The transverse-field Ising model on a 7-site fragment of the triangular lattice, at Γ = 3

With Pauli matrices on 7 sites, H = C − Γ Σ Xᵢ and C = Σ J ZᵢZⱼ over 7 bonds:
J = 2 on 1–3, 2–6
J = 1 on 3–4, 4–5, 5–6
J = −1 on 4–7, 5–7
Bound the lowest energy E₀.

Bounds are rounded outwards (lower ones down, upper ones up), and the values g(b) are rounded down before they are summed. Errors come from the printed bounds.

C is least, −7, in 6 configurations, such as {2,3,5} down, which frustrates 5–7. So −7 − 7×3 = −28 ≤ E₀ ≤ −21, the energy with every X = 1. Give each site half of its bonds' energy, of size at most ½Σ|J|. Xᵢ anticommutes with that, so E₀ ≥ −3×√(3² + 1²) − 4×√(3² + 1.5²) ≥ −22.904.

No off-diagonal element is positive, so E₀ ≥ min Hψ/ψ over configurations, for any ψ > 0 (Barta). Take ψ = r^(C/2) with r = 0.855. If flipping site i raises C by 2bᵢ, then Hψ/ψ = Σ g(bᵢ) with g(b) = −b/2 − 3×0.855ᵇ, which is at least −3.376 at b = 3, −3.194 at 2, −3.065 at 1, −3 at 0, −3.009 at −1, −3.104 at −2, −3.3 at −3. The worst configuration at each value of C:
C | configurations | down spins of the worst | Hψ/ψ
−7 | 6 | {2,3,5} | 3g(3) + 2g(2) + g(1) + g(0) ≥ −22.581
−5 | 12 | {3,4,6} | 2g(3) + 2g(2) + g(1) + g(0) + g(−1) ≥ −22.214
−3 | 20 | {1,2,4,5} | 2g(3) + 2g(2) + 2g(−1) + g(−2) ≥ −22.262
−1 | 28 | {1,3,4,6} | 2g(3) + g(2) + g(0) + g(−1) + g(−2) + g(−3) ≥ −22.359
1 | 24 | {3,4,5,6} | 2g(2) + 2g(1) + g(−2) + 2g(−3) ≥ −22.222
3 | 20 | {1…5} | g(3) + g(2) + g(−1) + 2g(−2) + 2g(−3) ≥ −22.387
5 | 12 | {1,3,4,5,6} | g(2) + g(1) + 2g(−2) + 3g(−3) ≥ −22.367
7 | 4 | {1,3,4,5} | 2g(−1) + 3g(−2) + 2g(−3) ≥ −21.93
9 | 2 | {1…6} | 3g(−2) + 4g(−3) ≥ −22.512
So Barta's bound is E₀ ≥ −22.581.

The eigenvector certifies −22.03775 ≤ E₀ ≤ −22.03774. It has mean X ≈ 0.95, and weight ≈ 0.13 on the 6 minima of C. Optimized Barta and Rayleigh bounds, with sizes counted after symmetry, and errors from that upper end relative to the 1.03774 that it gains below −21:
  log ψ ∝ C (1 parameter): −22.560 (50%) and −22.0306 (0.69%)
  a weight per bond (4 parameters): −22.458 (40%) and −22.0317 (0.58%)
  + ZᵢZⱼ at distance 2 (7 parameters): −22.090 (5.0%) and −22.03758 (0.015%)
  + all ZᵢZⱼ (12 parameters): −22.054 (1.6%) and −22.03773 (<0.01%)
  + any function of each bᵢ (13 parameters): −22.0464 (0.83%) and −22.03774 (<0.01%)
Minimizing ⟨H⟩ subject only to ⟨O†O⟩ ≥ 0 needs no enumeration. It gives −22.054 (1.6%; 40 moments) with O spanned by 1 and single Paulis, −22.054 (1.6%; 65 moments) with bond ZZ too and −22.03776 (<0.01%; 271 moments, 0.1 s) with all bond strings.

The two simple lower bounds at other fields, each retuned, with wC shared out among the sites and the rest bounded by C's minimum:
Γ | w | anticommutation ≥ | r | Barta ≥ | E₀ ≤
0.25 | 0.25 | −8.12 | 0.44 | −7.53 | −7.34
1 | 0.95 | −11.46 | 0.676 | −10.52 | −9.77
10 | 1 | −70.60 | 0.9518 | −70.51 | −70.32